Raising a 2-RDM bound without knowing the answer: 5 electrons in 6 orbitals of CH₃O···H···AlH₂ with H1 2.25 Å from O and 1.56 Å from Al

The reacting complex CH₃O···H···AlH₂, with H1 2.25 Å from O and 1.56 Å from Al, in a straight line. Its heavy atoms lie in the xy plane. Bond lengths in Å: Al–H8 1.55. We keep 5 electrons in 6 localized ROHF/def2-SVP orbitals of the doublet, and freeze the other 28. Filled in the mean field: 1 = σ(H1–Al), 2 = σ(Al–H8). Half filled: 3 = p(O). Empty: 4 = pz(Al), 5 = σ*(Al–H8), 6 = σ*(H1–Al).

H = Σ h_pq E_pq + ½ Σ (pq|rs)(E_pq E_rs − δ_qr E_ps), where E_pq = a_p†a_q + b_p†b_q, and a and b annihilate up and down electrons. Our bounds are for this finite model, defined by these rounded integrals, with h_pq = h_qp, (pq|rs) = (qp|rs) = (rs|pq) and all others zero. Repulsion integrals under 5 were replaced by their mean field. All energies are in millihartree.
h11 = −1707, h22 = −1610, h33 = −1249, h44 = −1143, h55 = −1027, h66 = −1088, h12 = −47, h13 = −9, h15 = −35, h16 = −89, h23 = −1, h25 = 44, h26 = 51, h35 = −12, h36 = 14, h56 = 107
(11|11) = 555, (11|22) = 229, (11|33) = 218, (11|44) = 278, (11|55) = 256, (11|66) = 454, (22|22) = 557, (22|33) = 116, (22|44) = 277, (22|55) = 451, (22|66) = 255, (33|33) = 772, (33|44) = 134, (33|55) = 127, (33|66) = 187, (44|44) = 312, (44|55) = 280, (44|66) = 279, (55|55) = 408, (55|66) = 270, (66|66) = 414
(13|13) = 6, (14|14) = 19, (15|15) = 14, (16|16) = 106, (24|24) = 19, (25|25) = 104, (26|26) = 13, (45|45) = 23, (46|46) = 23, (56|56) = 20
(11|13) = 26, (11|15) = −11, (11|16) = 108, (11|25) = 28, (11|26) = −31, (11|56) = −24, (22|13) = 11, (22|15) = 31, (22|16) = −28, (22|23) = −7, (22|25) = −107, (22|26) = 12, (22|35) = 6, (22|36) = −7, (22|56) = −27, (33|13) = −39, (33|15) = −7, (33|16) = 37, (33|23) = 8, (33|25) = 8, (33|26) = −10, (33|35) = −7, (33|36) = 30, (33|56) = −8, (44|12) = 7, (44|13) = 13, (44|15) = 7, (44|16) = −24, (44|25) = 24, (44|26) = −8, (44|36) = −7, (44|56) = −7, (55|13) = 12, (55|15) = 20, (55|16) = −24, (55|23) = −5, (55|25) = −78, (55|26) = 6, (55|36) = −7, (55|56) = −18, (66|13) = 20, (66|15) = −5, (66|16) = 82, (66|25) = 24, (66|26) = −21, (66|56) = −16
(12|16) = −8, (12|25) = 8, (14|24) = 9, (14|45) = 9, (14|46) = −19, (15|16) = −11, (15|25) = −5, (15|56) = −11, (16|26) = −5, (16|36) = 7, (16|56) = −6, (24|45) = 18, (24|46) = −10, (25|26) = −12, (25|56) = 7, (26|56) = 11, (45|46) = −10

We want a good lower bound on the energy E of the lowest doublet, and will compare with a trial state only at the end. The variational 2-RDM (two-electron reduced density matrix) lower bound, or bootstrap, is a semidefinite program. Its unknowns are the one- and two-body moments (expectation values), and it minimizes ⟨H⟩ under conditions that the true state meets. The moments that it finds, the minimizer, need not be those of any state. They can be taken real, and averaged over spin rotations and the changes of orbitals' signs that leave H unchanged. For an open shell, averaging over rotations makes the program smaller but the bound weaker. We start with the sum rules ⟨N⟩ = 5, ⟨E_pq N⟩ = 5⟨E_pq⟩ and ⟨S²⟩ = ¾, and with ⟨O†O⟩ ≥ 0 for every O that removes two electrons (the P condition), adds two (Q) or moves one (G). At each step we try further conditions, going on to larger ones, up to a limit, if none gains much. We shortlist them by their results, and from that list keep the cheapest that gains at least half as much as the best.

For orbital 1, say, α1 = a1†a1, β1 = b1†b1, α1′ = 1 − α1, n1 = E11, m1 = 2 − n1, S1 is its spin, and s1 projects on single occupation. Numbers are computed in floating point unless they are called proved. Proved bounds are rounded outwards. Unproved energies and gains can be off by 1 in their last digit, as we round them so that they add up. Working uses the printed numbers, an expectation value given without working uses the unrounded moments, and a 0 may be a small number rounded.

Step 1. P, Q and G give −5215.928. We show a few of the moments, rounded, in units of 10⁻⁴.
moment | meaning | minimizer
m1 | holes in σ(H1–Al) | 228
m2 | holes in σ(Al–H8) | 219
n6 | electrons in σ*(H1–Al) | 202
m1n6 | holes in σ(H1–Al) times electrons in σ*(H1–Al) | 398
m2n5 | holes in σ(Al–H8) times electrons in σ*(Al–H8) | 378
m1m2 | holes in σ(H1–Al) times holes in σ(Al–H8) | 143
S1·S3 | spin correlation of σ(H1–Al) and p(O) | −31
S3·S6 | spin correlation of p(O) and σ*(H1–Al) | −29
S3·S5 | spin correlation of p(O) and σ*(Al–H8) | 25
E61² | a pair from σ(H1–Al) to σ*(H1–Al) | −1928
E52² | a pair from σ(Al–H8) to σ*(Al–H8) | −1881
E41E42 | electrons from σ(H1–Al) to pz(Al) and from σ(Al–H8) to pz(Al) | −525

Erdahl's T1 condition is ⟨O†O + OO†⟩ ≥ 0 for any sum O of products of three annihilators. The three-body terms cancel. T2 is like T1, but for products of a creator followed by two annihilators. The negative eigenvalues of the whole T1 matrix, over spin orbitals, add up to −489 in those units, with most weight on products of the orbitals 136 (15%), 235 (14%), 256 (7%) and 156 (6%). Those of T2 add up to −2305, led by 1†25 (5%), 2†16 (5%), 5†24 (4%) and 6†14 (4%).

To find the numbered tests, we scan thousands of simple inequalities at the minimizer, and pick a few that it breaks, favouring short ones with a large estimated gain.

(1) The spin of p(O) can couple to σ*(Al–H8) only while that holds one electron, and S3·S5 is −¾ in a singlet and ¼ in a triplet. So S3·S5 ≤ ¼ s5.
⟨¼ s5 − S3·S5⟩ = ¼(8) − 25 = −23, which is impossible.

(2) X = β1′ + α3 + α6 − α1′ − β6 takes integer values, so X(X − 1) ≥ 0.
⟨½X(X − 1)⟩ = ⟨α1′ + β6 − α1′β1′ − α1′α3 + β1′α3 − α1′α6 + β1′α6 + α1′β6 − β1′β6 + α3α6 − α3β6 − α6β6⟩ = 114 + 101 − 108 − 70 + 50 − 100 + 99 + 99 − 100 + 44 − 63 − 97 = −31, which is impossible.

T2′ extends T2 by letting each of its two squares add its own single annihilators, on any of the same orbitals, to O. Braces limit O to some orbitals. Three sets in braces give the orbitals for each of O's three factors. Doublet or quartet limits O to that spin. We can ask that a few orbitals have a positive reduced density matrix, with only the electron numbers and spins that the other orbitals can complete. Its higher moments are new unknowns, shared with any other condition on those orbitals.
A condition's cost is its number of Lagrange multipliers: one for an equation or inequality, and r(r + 1)/2 for each spin block with r rows, which makes 2034 for P, Q and G. Its least eigenvalue is that of its matrix at the current minimizer, in the moments' units, with a row for each distinct product of operators. Its gain is the rise in the bound when we add it and solve again. A density matrix has a row for each allowed state. Higher moments are chosen to make the least eigenvalue as large as possible, even where kept conditions share them.
To search for good orbitals for a type of condition, we estimate the gains of many choices, solve with up to three of the most promising, and list the best. Other candidates may just take the orbitals of a numbered test. In all we solve with 29 conditions, and list 12.
condition | cost | least eigenvalue | gain
(1) for every choice of orbitals | 30 | – | 0.011
T1 on {1,3,6} | 37 | −12 | 0.037
T2 on {5,6} | 39 | −8.8 | 0.132
T2′ on {5,6} | 81 | −8.8 | 0.132
density matrix of {1,3,6} | 104 | −0.96 | 0.089
T2′ on {1,2}†{5}{1,2,5} | 146 | −15 | 0.175
doublet T1 on {5,6}{1,2,4}{1,2,4} | 171 | −16 | 0.275
T1 on {1,2}{3,4}{5,6} | 172 | −29 | 0.187
T1 on {1,2,5,6} | 220 | −16 | 0.246
T2′ on {1,2}†{1,2}{5,6} | 336 | −15 | 0.266
T1 on {1,2,4,5,6} | 875 | −22 | 0.729
T2′ on {1,2,5}†{1,2}{2,5,6} | 981 | −22 | 0.591
We keep T1 on {1,2,4,5,6}, and the bound rises to −5215.199.

Step 2. From here on we mostly pick moments that have changed a lot, or that a test below depends on.
moment | meaning | last minimizer | minimizer
m2 | holes in σ(Al–H8) | 219 | 204
n6 | electrons in σ*(H1–Al) | 202 | 199
S2·S3 | spin correlation of σ(Al–H8) and p(O) | 15 | 39
S3·S6 | spin correlation of p(O) and σ*(H1–Al) | −29 | −59
E63 | an electron from p(O) to σ*(H1–Al) | 1 | −12

The negative eigenvalues of T1 add up to −292, led by 136 (35%), 235 (32%), 133 (6%) and 256 (3%). Those of T2 add up to −1104, led by 6†36 (14%), 2†23 (9%), 3†25 (9%) and 3†16 (8%).

(3) The spin of σ*(H1–Al) can't pair fully with p(O) and σ*(Al–H8) at once. They have spin j ≤ 1, and its product with a spin ½ is at least −(j + 1)/2. So S6·(S3 + S5) ≥ −s6.
⟨s6 + S3·S6 + S5·S6⟩ = 6 + (−59) + (−4) = −57, which is impossible.

(4) X = β2′ + β3 + α5 − α2′ − β5 takes integer values, so X(X − 1) ≥ 0.
⟨½X(X − 1)⟩ = ⟨α2′ + β5 − α2′β2′ − α2′β3 + β2′β3 − α2′α5 + β2′α5 + α2′β5 − β2′β5 + β3α5 − β3β5 − α5β5⟩ = 102 + 94 − 98 − 67 + 41 − 92 + 91 + 91 − 92 + 40 − 59 − 91 = −40, which is impossible.

We solve with 24 conditions, and list 12. From a long list like this one we also drop some at random, but never the best of all.
condition | cost | least eigenvalue | gain
(3) for every choice of orbitals | 60 | – | 0.028
density matrix of {2,3,5} | 104 | −4.7 | 0.055
density matrix of {3,5,6} | 104 | −3.9 | 0.140
doublet T1 on {1,2,3}{1,2,3}{1,5,6} | 300 | −44 | 0.131
density matrix of {1,2,5,6} | 846 | −0.26 | 0.219
T2′ on {1,2,3}†{1,6}{2,5,6} | 1066 | −21 | 0.115
T2 on {1,2,5,6}†{3,5}{2,3,6} | 1200 | −50 | 0.153
density matrices of {1,2,5,6} and {2,3,5,6} | 1692 | −1.4 | 0.307
doublet T1 | 2485 | −47 | 0.221
all of T1 | 2695 | −47 | 0.221
quartet T2 on {1,2,3,5,6}†{1,3,4,5,6}{2,3,4,5,6} | 2850 | −39 | 0.246
T2′ on {1,2,5,6}†{1,2,3,6}{1,3,5,6} | 6073 | −52 | 0.315
We keep the density matrix of {1,2,5,6}, and the bound rises to −5214.980.

Step 3.
moment | meaning | last minimizer | minimizer
m1m2 | holes in σ(H1–Al) times holes in σ(Al–H8) | 56 | 16
m1n5 | holes in σ(H1–Al) times electrons in σ*(Al–H8) | 38 | 16
m2n6 | holes in σ(Al–H8) times electrons in σ*(H1–Al) | 43 | 18
E65 | an electron from σ*(Al–H8) to σ*(H1–Al) | −48 | −52
E65² | a pair from σ*(Al–H8) to σ*(H1–Al) | 42 | 34

The negative eigenvalues of T1 add up to −228, led by 136 (42%), 235 (38%), 133 (3%) and 234 (3%). Those of T2 add up to −679, led by 6†36 (22%), 2†23 (15%), 3†16 (13%) and 3†25 (13%).

(5) While σ(Al–H8) holds one electron, the other orbitals have spin 0 or 1, to make ½ in all. Then S2·S = ½(S² + S2² − (S − S2)²) is ¾ or −¼. So S2·S ≤ ¾ s2.
⟨S2·S⟩ = ⟨¾ s2 + S1·S2 + S2·S3 + S2·S4 + S2·S5 + S2·S6⟩ = ¾(10) + (−6) + 38 + 0 + 0 + 0 = 39.5
⟨¾ s2 − S2·S⟩ = ¾(10) − 39.5 = −32, which is impossible.

We solve with 9 conditions, and list 8.
condition | cost | least eigenvalue | gain
(5) alone | 1 | – | 0.004
(5) for every choice of orbitals | 6 | – | 0.025
density matrices of {1,2,3,4} and {1,2,3,6} | 1692 | −1.4 | 0.136
all of T1 | 2695 | −43 | 0.106
T2′ on {1,2,5,6}†{1,3}{1,2,3,5,6} | 3181 | −51 | 0.105
T2 on {1,2,3,5,6} | 9150 | −51 | 0.127
T2′ on {1,2,3,5,6}†{1,2,3,5}{1,2,3,5,6} | 9790 | −51 | 0.142
T2 on {1,2,3,5,6}†{1,2,4,5,6}{1,2,3,4,5,6} | 18250 | −50 | 0.131
We keep the density matrices of {1,2,3,4} and {1,2,3,6}, and the bound rises to −5214.844.

Step 4. The unit is now 10⁻⁵.
moment | meaning | last minimizer | minimizer
n6 | electrons in σ*(H1–Al) | 1972 | 1945
S2·S3 | spin correlation of σ(Al–H8) and p(O) | 379 | −4
S3·S6 | spin correlation of p(O) and σ*(H1–Al) | −572 | −46
E64² | a pair from pz(Al) to σ*(H1–Al) | 329 | 306
E61E63 | electrons from σ(H1–Al) to σ*(H1–Al) and from p(O) to σ*(H1–Al) | −738 | −900

The negative eigenvalues of T1 add up to −393, led by 235 (39%), 136 (14%), 125 (12%) and 126 (6%). Those of T2 add up to −1714, led by 5†35 (20%), 6†36 (15%), 3†25 (10%) and 5†16 (7%).

(6) While σ*(H1–Al) holds one electron, the other orbitals have spin 0 or 1, to make ½ in all. Then S6·S = ½(S² + S6² − (S − S6)²) is ¾ or −¼. So S6·S ≥ −¼ s6.
⟨S6·S⟩ = ⟨¾ s6 + S1·S6 + S2·S6 + S3·S6 + S4·S6 + S5·S6⟩ = ¾(73) + (−4) + (−3) + (−46) + 0 + (−47) ≈ −45
⟨¼ s6 + S6·S⟩ = ¼(73) + (−45) = −26.75, which is impossible.

A triangle inequality says that the probabilities of an occupation pattern on three spin orbitals and of its opposite have a nonnegative sum.
condition | cost | least eigenvalue | gain
(6) alone | 1 | – | 0.002
(6) for every choice of orbitals | 6 | – | 0.002
all triangle inequalities | 440 | 0.05 | 0.000
all of T1 | 2695 | −93 | 0.012
all of T2 | 27531 | −190 | 0.023
We keep all of T1, and the bound rises to −5214.832.

We stop here, as the conditions' gains have become small next to their total so far.

How much is still missing? The bound has risen by 1.096, while the sum of T2's negative eigenvalues, in units of 10⁻⁴, has gone from −2305 to −29. But that sum can't see what T2 itself misses, so a small one doesn't mean a small gap. To know, we need an upper bound.
A configuration lists the number of electrons in each orbital. The upper bound comes from a trial state, here the lowest doublet eigenvector, at −5214.813. Its main configurations, with their weights rounded down, are 221000 97.9%, 021002 0.89%, 201020 0.85%, 111200 0.04%, 201011 0.03%, 021200 0.03%. So the gap was 1.115 and is now 0.019, with 98% of it closed.

These four additions cost 6108. Leaving out each addition in turn would lose 0.000, 0.050, 0.042 and 0.012. So T1 on {1,2,4,5,6} could now be dropped. For comparison, P, Q and G would leave 0.165 with all of T1 at a cost of 2695, or 0.005 with all of T2′ at a cost of 30201.

For the member of the multiplet with Sz = S, which S₊ annihilates, instead of the average over rotations, P, Q and G alone would cost 5772 and leave an energy gap of 0.843.

For the conditions that we kept, the Lagrange multipliers write H as a constant plus terms with nonnegative expectation values (a sum-of-squares certificate, too long to print). Rounding them and the trial state, checking in exact arithmetic and rounding the result outwards proves −5214.833 ≤ E ≤ −5214.812.
Evaluating the certificate in the trial state shows where the remaining gap is, rounded so as to add up: 0.002 in P, 0.006 in G, 0.003 in the density matrix of {1,2,5,6}, 0.003 in the density matrices of {1,2,3,4} and {1,2,3,6} and 0.005 in all of T1. The other conditions have under 0.001 each.